The order of the low levels of He₄⁶⁺ (60° rhombus, R = 2 bohr)

Two electrons move in the continuum around fixed nuclei: He(1), He(2), He(3) and He(4) go round a rhombus of side R, whose angle at He(1) is 60°, where R = 2. In atomic units Ĥ = h₁ + h₂ + 1/r₁₂, with h = −∇²/2 − 2/r_He(1) − 2/r_He(2) − 2/r_He(3) − 2/r_He(4). Energies omit the nuclear repulsion, 5·4/2 + 4/3.464 ≈ 11.155. The point group is D2h, with He(1) at (1.73, 0, 0), He(2) at (0, 1.00, 0), He(3) at (−1.73, 0, 0) and He(4) at (0, −1.00, 0). Levels are numbered 1¹Ag, 2¹Ag, … in each sector. How much of their order can be proved?

Bounds are rounded outwards (lower ones down, upper ones up). Gaps come from the printed numbers.

The states of h below −2.4 are counted by the eigenvalues above 1 of its Birman–Schwinger kernel. Expanding that in 1540 Sturmians, with a bound on the rest, shows that eigenvalue number 13 is at most 0.963, so there are only 12: 4×ag + 2×b₂u + 2×b₃u + b₁u + b₁g + b₂g + b₃g. Gaussian orbitals |i⟩ approximate those, and b₁u + b₂u + 2×ag + b₁g + b₃u + b₂g + b₃g more allow for correlation. Bounds on their residuals prove h ≥ Σ eᵢ|i⟩⟨i| − 2.4(1 − P), where P projects on all 20. These are the main ones used below, with their radius about the centre of charge, their mean inverse distance from each kind of centre (which shows where they sit) and their e:

orbital | √⟨r²⟩ | ⟨1/r_He(1)⟩ | ⟨1/r_He(2)⟩ | e
1ag | 1.20 | 0.62 | 1.11 | −5.371
1b₂u | 1.27 | 0.50 | 1.36 | −4.762
1b₃u | 1.75 | 1.13 | 0.55 | −4.647
2ag | 1.78 | 1.12 | 0.69 | −4.345
1b₁u | 1.6 | 0.50 | 0.64 | −3.286

Without repulsion a configuration has its bare energy, the sum of its e. A state with an electron outside P is only known to lie above −5.371 − 2.4 = −7.771, a ceiling on every bound from these orbitals. Bazley's projection restores part of the repulsion: by Cauchy–Schwarz, 1/r₁₂ is at least the operator that is (Q r₁₂ Q)⁻¹ on a set Q of configurations and 0 elsewhere, so that replacement lowers every level. Here Q holds all 400 products, and the true Ĥ in the same space gives upper bounds (16 s). Each gap is relative to the level's distance below the one-electron ion at −5.370.

level | leading configuration (uncertified) | its bare energy | lower | upper | gap
1¹Ag | (1ag)² 93% | −5.371 − 5.371 = −10.742 | −10.025 | −9.997 | 0.61%
1³B₂u | 1ag 1b₂u over 99% | −5.371 − 4.762 = −10.133 | −9.601 | −9.587 | 0.33%
1³B₃u | 1ag 1b₃u 98% | −5.371 − 4.647 = −10.018 | −9.544 | −9.531 | 0.31%
1¹B₃u | 1ag 1b₃u 95% | −5.371 − 4.647 = −10.018 | −9.397 | −9.358 | 0.98%
1¹B₂u | 1ag 1b₂u 84% | −5.371 − 4.762 = −10.133 | −9.228 | −9.142 | 2.3%
1³Ag | 1ag 2ag over 99% | −5.371 − 4.345 = −9.716 | −9.209 | −9.187 | 0.58%
2¹Ag | 1ag 2ag 73% | −5.371 − 4.345 = −9.716 | −9.199 | −9.179 | 0.53%
1³B₁g | 1b₂u 1b₃u over 99% | −4.762 − 4.647 = −9.409 | −8.904 | −8.884 | 0.57%
1¹B₁g | 1b₂u 1b₃u 98% | −4.762 − 4.647 = −9.409 | −8.898 | −8.877 | 0.60%
3¹Ag | (1b₃u)² 51% | −4.647 − 4.647 = −9.294 | −8.734 | −8.681 | 1.6%
2³B₂u | 1b₂u 2ag over 99% | −4.762 − 4.345 = −9.107 | −8.631 | −8.609 | 0.68%
2³B₃u | 1b₃u 2ag 98% | −4.647 − 4.345 = −8.992 | −8.625 | −8.611 | 0.43%
4¹Ag | (1b₂u)² 55% | −4.762 − 4.762 = −9.524 | −8.596 | −8.460 | 4.4%
2¹B₂u | 1b₂u 2ag 82% | −4.762 − 4.345 = −9.107 | −8.453 | −8.360 | 3.1%
1³B₁u | 1ag 1b₁u 98% | −5.371 − 3.286 = −8.657 | −8.123 | −8.105 | 0.66%
2¹B₃u | 1b₃u 2ag 88% | −4.647 − 4.345 = −8.992 | −8.074 | −7.877 | 7.9%
1¹B₁u | 1ag 1b₁u 96% | −5.371 − 3.286 = −8.657 | −8.040 | −8.007 | 1.3%
5¹Ag | (2ag)² 69% | −4.345 − 4.345 = −8.690 | −7.957 | −7.791 | 6.9%

The same calculation puts every other level at −7.771 or above, so exactly 11·1 + 7·3 = 32 states lie lower, counting each level's spin and spatial degeneracy. The proved order is 1¹Ag < 1³B₂u < 1³B₃u < 1¹B₃u < {1¹B₂u, 1³Ag, 2¹Ag} < {1³B₁g, 1¹B₁g} < 3¹Ag < {2³B₂u, 2³B₃u} < 4¹Ag < 2¹B₂u < 1³B₁u < {2¹B₃u, 1¹B₁u, 5¹Ag}, with chains of overlapping enclosures in braces. Within braces, 1¹B₁u lies below 5¹Ag. Repulsion puts 2³B₃u below 4¹Ag, although 1b₃u 2ag starts 0.532 above (1b₂u)².

Separate Temple–Lehmann bounds with correlated Gaussians narrow 1¹Ag to [−10.0016252, −10.0015623], 1³B₂u to [−9.5890928, −9.5890730], 1³B₃u to [−9.5331467, −9.5331096], 2¹Ag to [−9.18272, −9.18232], 3¹Ag to [−8.69183, −8.69104] and 4¹Ag to [−8.4896, −8.4882]. That also proves that 1³Ag lies below 2¹Ag.

Where one configuration makes up at least half of both a triplet and a singlet of the same symmetry, the best of these enclosures test Hund's rule. The means are those of the pure configuration in each spin:

configuration | levels | ⟨r₁₂⟩ | ⟨1/r₁₂⟩ | singlet − triplet | lower level
1ag 1b₂u | 1³B₂u, 1¹B₂u | 2.00, 1.18 | 0.554, 1.17 | [0.3610730, 0.4470928] | triplet
1ag 1b₃u | 1³B₃u, 1¹B₃u | 2.24, 1.73 | 0.501, 0.731 | [0.1361096, 0.1751467] | triplet
1ag 2ag | 1³Ag, 2¹Ag | 2.06, 1.94 | 0.535, 0.737 | [0.00428, 0.02668] | triplet
1b₂u 1b₃u | 1³B₁g, 1¹B₁g | 2.07, 2.06 | 0.532, 0.551 | [−0.014, 0.027] | undecided
1b₂u 2ag | 2³B₂u, 2¹B₂u | 2.17, 1.97 | 0.501, 0.685 | [0.156, 0.271] | triplet
1b₃u 2ag | 2³B₃u, 2¹B₃u | 3.05, 1.30 | 0.375, 1.15 | [0.537, 0.748] | triplet
1ag 1b₁u | 1³B₁u, 1¹B₁u | 2.02, 1.79 | 0.571, 0.707 | [0.065, 0.116] | triplet